Stability against breakup of charges (+6, −3, −1, −2) of masses (∞, 1.5, 1, 1)

Four point charges move in continuous three-dimensional space, with H = Σ pᵢ²/2mᵢ + Σᵢ<ⱼ qᵢqⱼ/rᵢⱼ and ħ = 1. Particles 1 to 4 have charges +6, −3, −1, −2 and masses ∞, 1.5, 1, 1. E is the bottom of the spectrum. Labels such as 12 name groups of particles. Is there a bound state, and by how much?

All bounds are rounded outwards (lower ones down, upper ones up). Percentages come from the printed numbers and, except the first trial function's, are rounded down.

By the HVZ theorem the continuum starts at the lowest breakup into two fragments. A trial energy proves binding only against lower bounds on those. A fragment with no attraction counts as 0, and a pair with attraction −g/r and ν = 1/mᵢ + 1/mⱼ has −g²/(2ν). Triples are bounded below by a verified local energy (Barta) or by their pairs. Upper bounds come from Gaussians or from their own breakups. Rounded outwards:
12: g = 18, ν = 2/3, energy −243
13: g = 6, ν = 1, energy −18
14: g = 12, ν = 1, energy −72
123: [−248.241, −247.726], at least 1.9% below its pair 12
124: [−265.229, −264.595], at least 8.8% below its pair 12
134: [−81.325, −81.176], at least 12% below its pair 14

The breakups are:
fragments | their charges | energy
124 + 3 | +1, −1 | [−265.229, −264.595]
123 + 4 | +2, −2 | [−248.241, −247.726]
12 + 34 | +3, −3 | −243
134 + 2 | +3, −3 | [−81.325, −81.176]
14 + 23 | +4, −4 | −72
13 + 24 | +5, −5 | −18
234 + 1 | −6, +6 | 0
The lowest is 124 + 3. If the lowest breakup has oppositely charged fragments, their 1/r tail binds them. Here every breakup is of that type. So the system is bound whatever a trial function gives.

A first trial function is exp(−Σ aᵢⱼrᵢⱼ²), with a₁₂ = 200, a₁₃ = 0.34, a₁₄ = 12 and the rest zero. Its kinetic energy is (3/2)Σaν ≈ (3/2)(200 × 2/3 + 0.34 × 1 + 12 × 1) ≈ 218.5. Each ⟨1/r⟩ is √(8/(πΩ)), where Ω is the pair's resistance in a network of conductances aᵢⱼ: Ω₁₂ = 0.005000, Ω₁₃ = 2.941, Ω₁₄ = 0.08333, Ω₂₃ = 2.946, Ω₂₄ = 0.08833, Ω₃₄ = 3.025. The potential energy is −18 × 22.57 − 6 × 0.9305 − 12 × 5.528 + 3 × 0.9297 + 6 × 5.369 + 2 × 0.9175 ≈ −441.3. The total, about −222.8, is 16% short of −265.229.

Sums of such Gaussians, with every aᵢⱼ locally optimized as a random search adds terms, under a growing cap on their widths, give in ball arithmetic the upper bounds U. Margins are relative, and rounded down.
Gaussians | U | margin below −265.229 | below −264.595 (no proof) | seconds
1 | −222.8 | −16.0% | −15.8% | 0.03
3 | −255.8 | −3.56% | −3.33% | 0.1
8 | −264.1 | −0.426% | −0.188% | 0.5
20 | −265.000 | −0.0864% | 0.153% | 1.3
60 | −265.217 | −0.00453% | 0.235% | 3.0
200 | −265.245 | 0.00603% | 0.245% | 13

U first passes −265.229 with 200 Gaussians. The system is bound, by at least 0.0160. A separate splitting of H into triples gives E ≥ −266.09, so the binding energy is at most 1.50.

In the last trial state (⟨1/r⟩ is rounded so as to raise the energy, and ⟨r⟩ is uncertified):
pairs | qᵢqⱼ | ⟨1/r⟩ | ⟨r⟩ | ⟨r⟩ of the pair alone
12 | −18 | 26.609 | 0.0567 | 0.0556
13 | −6 | 1.3885 | 1.17 | 0.250
14 | −12 | 7.3853 | 0.213 | 0.125
23 | +3 | 1.3727 | 1.17 | –
24 | +6 | 6.4662 | 0.225 | –
34 | +2 | 1.2621 | 1.20 | –